Ground-state conditions on ⟨X⟩ for the transverse-field Ising antiferromagnet on the triangle-decorated kagome lattice, J = (1, 1), h = 5

Spins 1/2 with Pauli matrices X, Y, Z sit on the infinite kagome lattice with an extra site joined to both ends of every bond. Its 2D cell has nine sites (A1 to A3, B1 to B6), and A2(0,1) is A2 shifted by (0,1) cells. Each cell's 18 bonds form two symmetry classes:
class 1, J₁ = 1: A1–A2, A1–A2(0,1), A1–A3, A1–A3(−1,1), A2–A3, A2–A3(−1,0) (original bonds, making a connected net)
class 2, J₂ = 1: A1–B1, A1–B3, A1–B4(−1,1), A1–B5, A2–B1(0,−1), A2–B2, A2–B3, A2–B6(−1,0), A3–B2, A3–B4, A3–B5, A3–B6 (making a connected net)
H = Σ J ZᵢZⱼ − h Σ Xᵢ counts each bond once, with h = 5. Bound x(B), the mean of ⟨X⟩ over the B sites, from both sides, for every periodic state that has the least energy per site, e.

Bounds and ranges are rounded outwards (lower ends down, upper ends up). Widths and percentages come from the printed numbers.

Let z₁, z₂ be the means of ⟨ZZ⟩ over each class and x(A), x(B) those of ⟨X⟩ over each letter's sites. Then e = (2/3)z₁ + (4/3)z₂ − (5/3)x(A) − (10/3)x(B). A ground state is stationary, ⟨[H, O]⟩ = 0 for any local O. It is also stable, ⟨P†[H, P]⟩ ≥ 0, as no local operator P can lower its energy (Bratteli–Kishimoto–Robinson). Both conditions are linear in the state, so they survive averaging over symmetries.

Call B1 site 0 and its neighbours A1, A2(0,1) sites 1 to 2. Then
  [H, Z₀]/2i = 5Y₀
  [H, Y₀]/2i = −5Z₀ − X₀Z₁ − X₀Z₂
For P = aZ₀ + ibY₀, stability reads a²(5x(B)) + 2ab(5) + b²(5x(B) − 2z₂) ≥ 0 for all real a and b. So x(B) > 0 and, since |⟨ZZ⟩| ≤ 1, the determinant gives 5x(B)² + 2x(B) ≥ 5. That alone proves x(B) ≥ 0.819.
Stationarity of Y₀Z₁, with equivalent strings merged, is
  −x(B) + 5⟨Y₀Y₁⟩ − 5z₂ − ⟨X₀Z₁Z₂⟩ = 0.

Any state bounds e from above. These repeat a unit along the given cell vectors, perhaps with commuting or disjoint gates on top, so that interval arithmetic can evaluate them on the infinite lattice.
optimized unit | repeated by | e ≤
nine unentangled spins | (1,0) (0,1) | −5 + 10⁻⁶
nine spins with 18 commuting gates exp(−iθSᶻSᶻ), one a bond, in local axes | (1,0) (0,1) | −5.0865
one 14-site and one 13-site cluster | (1,0) (1,−3) | −5.0645
one 9-site cluster joined by two 4-site gates | (1,0) (0,1) | −5.0849

The matrix ⟨P†Q⟩ over any list of operators is positive semidefinite in every state. A ground state averaged over symmetries keeps its energy, so entries can be equated under translations and 12 point operations, and many vanish or coincide by spin symmetries and time reversal. Optimizing over the remaining entries, or moments, is a semidefinite program, whose dual certificate is verified in interval arithmetic. Lists are centred on A1 and B1, with 1 included, and reach is the sum of an operator's sites' distances from the centre, in bonds. This positivity uses X, Y, Z to reach 2 (81+42); H's own bond strings to reach 4 (46+23); other Pauli strings on bonds to reach 2 (112+24). Stability uses X, Y, Z to reach 1 (27+9); bond strings to reach 1 (72+18). The equations come from those short products O of two listed operators whose commutator needs no new moment. Each row minimizes and maximizes x(B), and also e where no trial energy is assumed.
row | constraints | moments | equations | x(B) | width, of the possible 2 | e | seconds for x(B)
1 | positivity, and e at most the unentangled state's | 1012 | 0 | 0.950 to 1.000 | 2.5% | ≥ −5.0897 | 1
2 | positivity, and e at most the best trial state's | 1012 | 0 | 0.986 to 0.995 | 0.45% | ≥ −5.0897 | 2
3 | positivity and stationarity, with no trial state | 1012 | 44 | −0.987 to 0.992 | 99% | −5.0897 to 5.1235 | 2
4 | row 3, and stability for P on one site | 1012 | 44 | 0.978 to 0.992 | 0.70% | −5.0897 to −5.0028 | 1
5 | row 3, and stability for sums of one-site operators | 1012 | 44 | 0.990 to 0.992 | 0.10% | −5.0897 to −5.0825 | 2
6 | row 5, with bond strings in those sums | 1184 | 74 | 0.991 to 0.992 | 0.050% | −5.0897 to −5.0889 | 3
7 | row 6 without stationarity | 1184 | 0 | 0.991 to 0.992 | 0.050% | −5.0897 to −5.0887 | 4
8 | row 6, and e at most the best trial state's | 1184 | 74 | 0.991 to 0.992 | 0.050% | ≥ −5.0897 | 4
9 | row 8 with longer lists | 3493 | 287 | 0.991 to 0.992 | 0.050% | ≥ −5.0896 | 49

Row 9 takes X, Y, Z to reach 3 (183+108); H's own bond strings to reach 6 (112+63) for positivity and X, Y, Z to reach 2 (81+42) for stability. The trial energy alone (row 2) leaves a window of 0.009, stability and stationarity alone (row 6) leave 0.001, and together (row 8) they leave 0.001. With no wavefunction at all, the conditions prove e ≤ −5.0889, which beats every trial state here.

The rows' certificates aren't printed. Row 9 gives the best lower bound on e, and row 6 the best upper one. So −5.0896 ≤ e ≤ −5.0889.
The result is 0.991 ≤ x(B) ≤ 0.992, from row 6. The unentangled state has 1.000, which is ruled out, and the best trial state has 0.992. Row 8 also bounds other symmetry-averaged means:
mean | proved range
z₁ | −0.080 to −0.076
z₂ | −0.090 to −0.088
x(A) | 0.968 to 0.970
ZZ on A1–B2 (2 steps apart) | 0.021 to 0.024
ZZ on A1–B6 (2 steps apart) | 0.008 to 0.012
ZZ on A1–B1(−1,0) (3 steps apart) | −0.007 to 0.005 (valid, but the solve stopped short)

At other fields, row 6 needs no trial state to give:
h | x(B) | e | width of e's range, relative to its lower end
2 | 0.947 to 0.954 | −2.1995 to −2.1835 | 0.73%
3 | 0.976 to 0.978 | −3.1414 to −3.1373 | 0.13%
4 | 0.986 to 0.987 | −4.1097 to −4.1081 | 0.039%
6 | 0.993 to 0.994 | −6.0759 to −6.0755 | 0.0066%
7 | 0.995 to 0.996 | −7.0659 to −7.0653 | 0.0085%
9 | 0.997 to 0.998 | −9.0521 to −9.0519 | 0.0022%